NH⁷⁺ at a bond length of 1.5, lowest π state: bounding the mean distance from the nucleus of charge 7 from both sides by a moment bootstrap

An electron moves around two fixed nuclei on the z axis: A, of charge 7, at z = −0.75, and B, of charge 1, at z = 0.75. Its distances are a from A and b from B. E is the lowest level with angular momentum 1 about the z axis. In atomic units, without the constant Coulomb energy between A and B,
  H = −∇²/2 + V, with V = −7/a − 1/b.
Take it as known from a trial state that E ≤ −6.76012. The trial state's other means are not bounds, however. The task is to bound the mean distance from the nucleus of charge 7 in the exact state, without a basis set.

The configurations are |a − b| ≤ 1.5 ≤ a + b. Let c = (a² + b² − 2.25)/(2ab), the cosine of the angle between the directions to A and B. The lowest state is unique and has no nodes beyond those that its symmetry forces, so it is χ times a function of a and b, where χ = x + iy. As ∇²χ = 0, ∇²(χf) = χΔf, where Δf = ∇²f + 2∇χ·∇f/χ. Then
  |∇a|² = 1, |∇b|² = 1, ∇a·∇b = c, Δa = 4/a, Δb = 4/b.
The quantity to bound is the mean of O = a. In the trial state, which comes from a large variational calculation, this mean is about 0.710 (computed).

Let ψ be the lowest state, ⟨X⟩ the mean of X with weight |ψ|², and g = ∇ ln(ψ/χ). For any function f, ⟨f(H − E)⟩ = 0, which after integrating by parts reads
  ⟨f|g|²/2 + f(V − E) − Δf/4⟩ = 0.
For any vector field Y, integrating by parts gives
  ⟨Y·g + div Y/2⟩ = 0,
where div includes the weight |χ|², so that div(h∇v) = ∇h·∇v + hΔv. Here Y and ∇f must stay bounded near the charges, have no jumps, and grow at most like a power, so that no boundary term is left. The bootstrap keeps a few of these identities, forgets that they come from a wave function, and allows any probability distribution of the configuration and of g that satisfies them. The bound is the most extreme mean of any allowed distribution. An identity that this distribution already satisfies can't improve it alone. One that it violates may not either, if other distributions tie with it. To prove a bound, add the identities with multipliers, so that f and Y become sums. Completing the square in g gives
  ⟨f(V − E) − Δf/4 + div Y/2 − |Y|²/(2f)⟩ ≤ 0, provided that f ≥ 0.
As f ≥ 0, this stays true with E raised to −6.76012. Call the function in these brackets U. Then if O + U ≥ C everywhere, ⟨O⟩ ≥ C, and if O − U ≤ C everywhere, ⟨O⟩ ≤ C. “Proved” means that this was verified rigorously for all configurations by Bernstein subdivision. Proved bounds are rounded outwards. Limits are for ε → 0⁺, and a vanishing probability can still add to a mean that is large there. The distributions are rounded, so they meet even the kept identities only to within about 3% of their terms.

Each round scans a list of 26 simple identities for single additions, taking each f with its matching Y. It also looks for groups, by adding all the identities up to some degree and, if they gain, dropping the least useful in turn. It sets aside additions that gain too little, are numerically doubtful, or would bring more than 6 new identities or 14 in all. Of the rest it keeps the one with the largest estimate of ln(old gap/new gap)/(n + 1), even if another has a better bound. Here n is the number of identities added, and the gap is to the trial state's mean of O. Any other additions shown are picked afterwards, and only if their bounds are worse and don't nearly tie. The tests on the distributions also come afterwards, and play no part in the choice.

First the lower bound. Start with (1), (2) and (3):
  (1) f = 1: ⟨|g|²⟩/2 − 7⟨1/a⟩ − ⟨1/b⟩ − E = 0.
  (2) Y = ∇a: ⟨∇a·g⟩ + 2⟨1/a⟩ = 0.
  (3) Y = ∇b: ⟨∇b·g⟩ + 2⟨1/b⟩ = 0.
With f = 0.04 and Y = 0.2∇a + 0.02∇b, ⟨O⟩ ≥ 0.35 is proved.
The allowed distribution with the smallest ⟨O⟩ is about this one (computed), which no wave function has:
  probability 1 at a = 0.36, b = 1.86 (on the axis, on the side of A), with g = −5∇a − 0.5∇b
  probability 2.2ε at a = 1.5 + ε, b = ε (at B), with g = −5∇a − 0.5∇b

Round 1. Some of the candidate identities, tested on this distribution with E = −6.76012:
  (4) f = b: ⟨b|g|²⟩/2 − ⟨1/b⟩ − 1 − 7⟨b/a⟩ − E⟨b⟩ = 0.
    Here the left side is 28.1 − 2.7 − 1.0 − 36.2 + 12.6 ≈ 0.8.
  (5) Y = b∇a: ⟨b∇a·g⟩ + 2⟨b/a⟩ + ⟨c⟩/2 = 0.
    Here the left side is −10.2 + 10.3 + 0.5 ≈ 0.6.
  (6) f = a: ⟨a|g|²⟩/2 − ⟨1/a⟩ − 7 − ⟨a/b⟩ − E⟨a⟩ = 0.
    Here the left side is 5.45 − 2.78 − 7.00 − 3.49 + 2.43 ≈ −5.39.
  (7) Y = b∇b: ⟨b∇b·g⟩ + 5/2 = 0.
    Here the left side is −10.2 + 2.5 ≈ −7.7.
  (8) Y = a∇a: ⟨a∇a·g⟩ + 5/2 = 0.
    Here the left side is −1.98 + 2.50 ≈ 0.52.
  (9) f = ab: ⟨ab|g|²⟩/2 − ⟨a/b⟩ − ⟨b/a⟩ − ⟨a⟩ − 7⟨b⟩ − ⟨c⟩/2 − E⟨ab⟩ = 0.
    Here the left side is 10.1 − 3.5 − 5.2 − 0.4 − 13.0 − 0.5 + 4.5 ≈ −8.0.
  (10) Y = ab∇a: ⟨ab∇a·g⟩ + 5⟨b⟩/2 + ⟨ac⟩/2 = 0.
    Here the left side is −3.68 + 4.65 + 0.18 ≈ 1.15.
  (11) Y = ab∇b: ⟨ab∇b·g⟩ + 5⟨a⟩/2 + ⟨bc⟩/2 = 0.
    Here the left side is −3.68 + 0.90 + 0.93 ≈ −1.85.
  (12) f = a²: ⟨a²|g|²⟩/2 − 5/2 − ⟨a²/b⟩ − 7⟨a⟩ − E⟨a²⟩ = 0.
    Here the left side is 1.96 − 2.50 − 5.02 − 2.52 + 0.88 ≈ −7.20.
  (13) Y = a²∇a: ⟨a²∇a·g⟩ + 3⟨a⟩ = 0.
    Here the left side is −0.71 + 1.08 ≈ 0.37.
  (14) Y = a²∇b: ⟨a²∇b·g⟩ + 2⟨a²/b⟩ + ⟨ac⟩ = 0.
    Here the left side is −0.7 + 10.0 + 0.4 ≈ 9.7.
  (15) Y = a∇b: ⟨a∇b·g⟩ + 2⟨a/b⟩ + ⟨c⟩/2 = 0.
    Here the left side is −1.98 + 6.99 + 0.50 ≈ 5.51.
Adding identities to those kept so far would give (computed):
  (4), (5) and (7): ⟨O⟩ ≥ 0.54
  (9), (10) and (11): ⟨O⟩ ≥ 0.53
  (4), (5), (6) and (8): ⟨O⟩ ≥ 0.64
  (12), (13) and (14): ⟨O⟩ ≥ 0.51
  (6), (8) and (15): ⟨O⟩ ≥ 0.54
Keep (4), (5), (6) and (8). Leaving one of them out would give, for example (computed):
  (4), (5) and (6) alone: ⟨O⟩ ≥ 0.61
  (4), (5) and (8) alone: ⟨O⟩ ≥ 0.60
With f = 0.575 − 0.277a + 0.459b and Y = (1.78 − 0.8a + 1.7b)∇a + 0.315∇b, ⟨O⟩ ≥ 0.641 is proved.
The allowed distribution with the smallest ⟨O⟩ is about this one (computed), which no wave function has:
  probability 0.965 at a = 0.54, b = 1.58 (on the side of A), with g = −3.51∇a − 0.27∇b
  probability 0.031 at a = 1.77, b = 0.27 (on the axis, on the side of B), with g = −3.94∇a − 1.51∇b
  probability 0.004 at a = 0.6, b = 0.9 (between A and B, on the side of A), with g = −3.44∇a − 0.38∇b
  probability 0.068ε at a = 1/ε + 1.5, b = 1/ε (far away, on the axis, on the side of B), with g = −4.95∇a

Round 2. Some of the candidate identities, tested on this distribution with E = −6.76012:
  (16) f = ab²: ⟨ab²|g|²⟩/2 − 5⟨a⟩/2 − ⟨b²/a⟩ − ⟨ab⟩ − 7⟨b²⟩ − ⟨bc⟩ − E⟨ab²⟩ = 0.
    Here the left side tends to +∞.
  (17) Y = ab²∇a: ⟨ab²∇a·g⟩ + 5⟨b²⟩/2 + ⟨abc⟩ = 0.
    Here the left side tends to −∞.
  (18) Y = ab²∇b: ⟨ab²∇b·g⟩ + 3⟨ab⟩ + ⟨b²c⟩/2 = 0.
    Here the left side tends to −∞.
  (7) as above.
    Here the left side is −2.47 + 2.50 ≈ 0.03.
  (9) as above.
    Here the left side tends to +∞.
  (10) as above.
    Here the left side tends to −∞.
  (11) as above.
    Here the left side tends to −∞.
  (15) as above.
    Here the left side is −1.35 + 1.07 + 0.17 ≈ −0.11.
Adding identities to those kept so far would give (computed):
  (16), (17) and (18): ⟨O⟩ ≥ 0.672
  (7): no gain (meaning under about 1% of what is left to gain)
  (9), (10) and (11): ⟨O⟩ ≥ 0.682
  (15): ⟨O⟩ ≥ 0.644
Keep (9), (10) and (11). Leaving one of them out would give, for example (computed):
  (9) and (11) alone: ⟨O⟩ ≥ 0.670
  (9) and (10) alone: ⟨O⟩ ≥ 0.650
With f = 0.8636 − 0.43a + 0.279b + 0.05ab and Y = (2.51 − 1.3a + 1.2b + 0.2ab)∇a + (0.29 − 0.06ab)∇b, ⟨O⟩ ≥ 0.681 is proved.
The allowed distribution with the smallest ⟨O⟩ is about this one (computed), which no wave function has:
  probability 0.775 at a = 0.59, b = 1.53 (on the side of A), with g = −3.47∇a − 0.22∇b
  probability 0.21 at a = 0.93, b = 1.96 (on the side of A), with g = −3.65∇a − 0.16∇b
  probability 0.007 at a = 3.3, b = 1.8 (on the axis, on the side of B), with g = −6.43∇a + 0.27∇b
  probability 0.006 at a = 1.425, b = 0.075 (between A and B, on the side of B), with g = −2.77∇a − 1.02∇b
  probability 0.002 at a = 0.01, b = 1.51 (on the axis, on the side of A), with g = −3.37∇a − 0.23∇b

Round 3. Some of the candidate identities, tested on this distribution with E = −6.76012:
  (15) as above.
    Here the left side is −1.13 + 1.05 + 0.17 ≈ 0.09.
  (7) as above.
    Here the left side is −2.43 + 2.50 ≈ 0.07.
Adding identities to those kept so far would give (computed):
  (15): ⟨O⟩ ≥ 0.6897
  (7): ⟨O⟩ ≥ 0.6828
Keep (15). With f = 1.7348 − 0.789a − 0.07b + 0.245ab and Y = (5.36 − 2.6a + 0.09b + 0.9ab)∇a + (0.128 + 0.2a − 0.11ab)∇b, ⟨O⟩ ≥ 0.688 is proved.
The allowed distribution with the smallest ⟨O⟩ is about this one (computed), which no wave function has:
  probability 0.634 at a = 0.53, b = 1.49 (on the side of A), with g = −3.43∇a − 0.1∇b
  probability 0.32 at a = 0.98, b = 1.92 (on the side of A), with g = −3.63∇a − 0.091∇b
  probability 0.031 at a = 0.13, b = 1.63 (on the axis, on the side of A), with g = −3.41∇a − 0.083∇b
  probability 0.01 at a = 3, b = 1.5 (on the axis, on the side of B), with g = −4.78∇a − 0.64∇b
  probability 0.005 at a = 1.4, b = 0.1 (between A and B, on the side of B), with g = −2.82∇a − 0.6∇b

Round 4. Some of the candidate identities, tested on this distribution with E = −6.76012:
  (7) as above.
    Here the left side is −2.34 + 2.50 ≈ 0.16.
  (14) as above.
    Here the left side is −1.32 + 0.88 + 0.28 ≈ −0.16.
Adding identities to those kept so far would give (computed):
  (7): ⟨O⟩ ≥ 0.6906
  (14): ⟨O⟩ ≥ 0.6945
Keep (14). With f = 1.5822 − 0.78a − 0.021b + 0.21ab and Y = (5.055 − 2.6a + 0.1b + 0.8ab)∇a + (0.0676 + 0.3a − 0.07a² − 0.07ab)∇b, ⟨O⟩ ≥ 0.6942 is proved.

Now the upper bound. Start with (1), (2) and (3).
No bound is found with these alone, so the search first adds (6).
With f = 0.03 + 0.148a and Y = 0.34∇a + 0.13∇b, ⟨O⟩ ≤ 1.18 is proved.

Round 1. Adding identities to those kept so far would give (computed):
  (8): ⟨O⟩ ≤ 1.15
  (4), (5) and (7): ⟨O⟩ ≤ 0.77
Keep (4), (5) and (7). Leaving one of them out would give, for example (computed):
  (4) and (5) alone: ⟨O⟩ ≤ 0.95
  (4) and (7) alone: ⟨O⟩ ≤ 0.94
With f = 0.154 + 0.098a + 0.4b and Y = (0.3 + 1.6b)∇a + (0.4 − 0.065b)∇b, ⟨O⟩ ≤ 0.778 is proved.
The allowed distribution with the largest ⟨O⟩ is about this one (computed), which no wave function has:
  probability 0.912 at a = 0.55, b = 1.58 (on the side of A), with g = −3.37∇a − 0.35∇b
  probability 0.076 at a = 2.07, b = 0.57 (on the axis, on the side of B), with g = −2.07∇a − 0.62∇b
  probability 0.012 at a = 1.25, b = 0.25 (between A and B, on the side of B), with g = −1.86∇a − 1.02∇b
  probability 0.097ε at a = 1/ε, b = 1/ε + 1.5 (far away, on the axis, on the side of A), with g = −3.21∇a + 0.13∇b

Round 2. Some of the candidate identities, tested on this distribution with E = −6.76012:
  (12) as above.
    Here the left side tends to +∞.
  (13) as above.
    Here the left side tends to −∞.
  (14) as above.
    Here the left side tends to −∞.
  (15) as above.
    Here the left side is −1.42 + 1.31 + 0.18 ≈ 0.07.
Adding identities to those kept so far would give (computed):
  (12), (13) and (14): ⟨O⟩ ≤ 0.744
  (15): ⟨O⟩ ≤ 0.772
Keep (12), (13) and (14). Leaving one of them out would give, for example (computed):
  (12) and (14) alone: ⟨O⟩ ≤ 0.746
  (12) and (13) alone: ⟨O⟩ ≤ 0.769
With f = 0.319 + 0.057a + 0.199b + 0.055a² and Y = (1.14 + 0.7b + 0.1a²)∇a + (0.1407 − 0.004b + 0.1a²)∇b, ⟨O⟩ ≤ 0.746 is proved.
The allowed distribution with the largest ⟨O⟩ is left out, because once rounded it would make an addition that gains look useless.

Round 3. Some of the candidate identities:
  (19) Y = b²∇a: ⟨b²∇a·g⟩ + 2⟨b²/a⟩ + ⟨bc⟩ = 0.
Adding identities to those kept so far would give (computed):
  (9), (10) and (11): ⟨O⟩ ≤ 0.732
  (8): ⟨O⟩ ≤ 0.739
  (15): ⟨O⟩ ≤ 0.744
  (19): ⟨O⟩ ≤ 0.742
Keep (9), (10) and (11). Leaving one of them out would give, for example (computed):
  (9) and (11) alone: ⟨O⟩ ≤ 0.739
With f = 0.11248 + 0.0515a − 0.043b + 0.078a² + 0.114ab and Y = (0.37 − 0.06b + 0.2a² + 0.4ab)∇a + (0.025 − 0.015b + 0.1a² + 0.002ab)∇b, ⟨O⟩ ≤ 0.734 is proved.
The allowed distribution with the largest ⟨O⟩ is about this one (computed), which no wave function has:
  probability 0.8636 at a = 0.66, b = 1.55 (on the side of A), with g = −3.36∇a − 0.21∇b
  probability 0.091 at a = 1.1, b = 2.6 (on the axis, on the side of A), with g = −3.35∇a − 0.24∇b
  probability 0.021 at a = 0.9, b = 0.6 (between A and B, on the side of B), with g = −2.76∇a − 0.38∇b
  probability 0.015 at a = 3.1, b = 1.6 (on the axis, on the side of B), with g = −2.75∇a − 0.64∇b
  probability 0.009 at a = 0.03, b = 1.53 (on the axis, on the side of A), with g = −5.54∇a − 0.042∇b
  probability 0.0004 at a = 1.51, b = 0.01 (on the axis, on the side of B), with g = −2.25∇a − 0.685∇b

Round 4. Some of the candidate identities, tested on this distribution with E = −6.76012:
  (20) Y = b²∇b: ⟨b²∇b·g⟩ + 3⟨b⟩ = 0.
    Here the left side is −4.88 + 4.88 ≈ 0.00.
  (8) as above.
    Here the left side is −2.51 + 2.50 ≈ −0.01.
  (15) as above.
    Here the left side is −1.15 + 1.05 + 0.17 ≈ 0.07.
Adding identities to those kept so far would give (computed):
  (20): no gain
  (8): no gain
  (15): ⟨O⟩ ≤ 0.7212
Keep (15). With f = 0.46268 + 0.1149a − 0.1037b − 0.0384a² + 0.181ab and Y = (1.719 − 0.3b − 0.2a² + 0.7ab)∇a + (−0.0465 + 0.2a − 0.003b + 0.05a² − 0.03ab)∇b, ⟨O⟩ ≤ 0.7215 is proved.

Together, 0.6942 ≤ ⟨O⟩ ≤ 0.7215.